A waveguide of width 3 with one bulge

x | 0 | 1 | 2 | 8 | 9 | 10 | 14 | 15 | 16 | 18 | 19
ceiling | 3 | 1 | 2 | 1 | 1 | 2 | 3 | 5 | 2 | 1 | 3
floor | 0 | 0 | 0 | 0 | 0 | 0 | 0 | 0 | 0 | 0 | 0

Two hard walls run straight between these heights, and level beyond them. Bound the eigenvalues λₙ of −∇² below the continuum.

Bounds are rounded outwards (lower ones down, upper ones up).

The continuum's edge is π²/9 = 1.096623. A cross-section of width w costs at least V = π²/w², so the lowest level of −f″ + Vf is a lower bound. Trial states f(x) times the local transverse ground state instead see W = V + (π²(a² + ab + b²)/3 + (a − b)²/4)/w², where a and b are the floor's and ceiling's slopes. So every level of −f″ + Wf is an upper bound (Born–Huang).

x | w | a, b | Ww²
0 to 1 | 3 to 1 | 0, −2 | 7π²/3 + 1 = 24.03
1 to 2 | 1 to 2 | 0, 1 | 4π²/3 + 1/4 = 13.41
2 to 8 | 2 to 1 | 0, −1/6 | 109π²/108 + 1/144 = 9.968
8 to 9 | 1 | 0, 0 | π² = 9.870
9 to 10 | 1 to 2 | 0, 1 | 4π²/3 + 1/4 = 13.41
10 to 14 | 2 to 3 | 0, 1/4 | 49π²/48 + 1/64 = 10.09
14 to 15 | 3 to 5 | 0, 2 | 7π²/3 + 1 = 24.03
15 to 16 | 5 to 2 | 0, −3 | 4π² + 9/4 = 41.73
16 to 18 | 2 to 1 | 0, −1/2 | 13π²/12 + 1/16 = 10.75
18 to 19 | 1 to 3 | 0, 2 | 7π²/3 + 1 = 24.03

At the energy edge − κ², the solution that decays on the left starts with f′/f = κ. By Sturm, a level lies lower exactly if f has a node or ends with f′/f < −κ. In unit steps, integrate with each step's least V at κ = 0.33, and with its largest W at κ = 0. The integration carries unrounded values.

to x | w there | least V | f′/f | largest W | f′/f
1 | 1 | 1.097 | 0.330 | 24.029 | 4.8
2 | 2 | 2.467 | 1.100 | 13.409 | 3.510
3 | 11/6 | 2.467 | 1.206 | 2.966 | 1.447
4 | 5/3 | 2.936 | 1.383 | 3.588 | 1.573
5 | 3/2 | 3.553 | 1.592 | 4.430 | 1.819
6 | 4/3 | 4.386 | 1.837 | 5.607 | 2.119
7 | 7/6 | 5.552 | 2.132 | 7.323 | 2.493
8 | 1 | 7.251 | 2.500 | 9.968 | 2.977
9 | 1 | 9.870 | 2.979 | 9.870 | 2.962
10 | 2 | 2.467 | 1.310 | 13.409 | 3.508
11 | 9/4 | 1.950 | 1.021 | 2.523 | 1.307
12 | 5/2 | 1.579 | 0.817 | 1.993 | 0.994
13 | 11/4 | 1.305 | 0.635 | 1.615 | 0.776
14 | 3 | 1.097 | 0.459 | 1.334 | 0.580
15 | 5 | 0.395 | −0.183 | 2.670 | 1.181
16 | 2 | 0.395 | −1.207 | 10.432 | 3.049
17 | 3/2 | 2.467 | −1.108 | 4.780 | 1.938
18 | 1 | 4.386 | 1.507 | 10.755 | 3.105
19 | 3 | 1.097 | 0.657 | 24.029 | 4.8

The first ends above −0.33 with no node, so no level is below 0.9877. The second fails to show binding. These and finer steps give these levels, where with V only the first is a bound:

step | levels with V | with W
1 | 0.9938 | unbound
1/4 | unbound | unbound
1/32 | unbound | unbound

Neumann cuts at x = 0 and 19 leave level 1 at or above 1.471, so no level lies below the edge.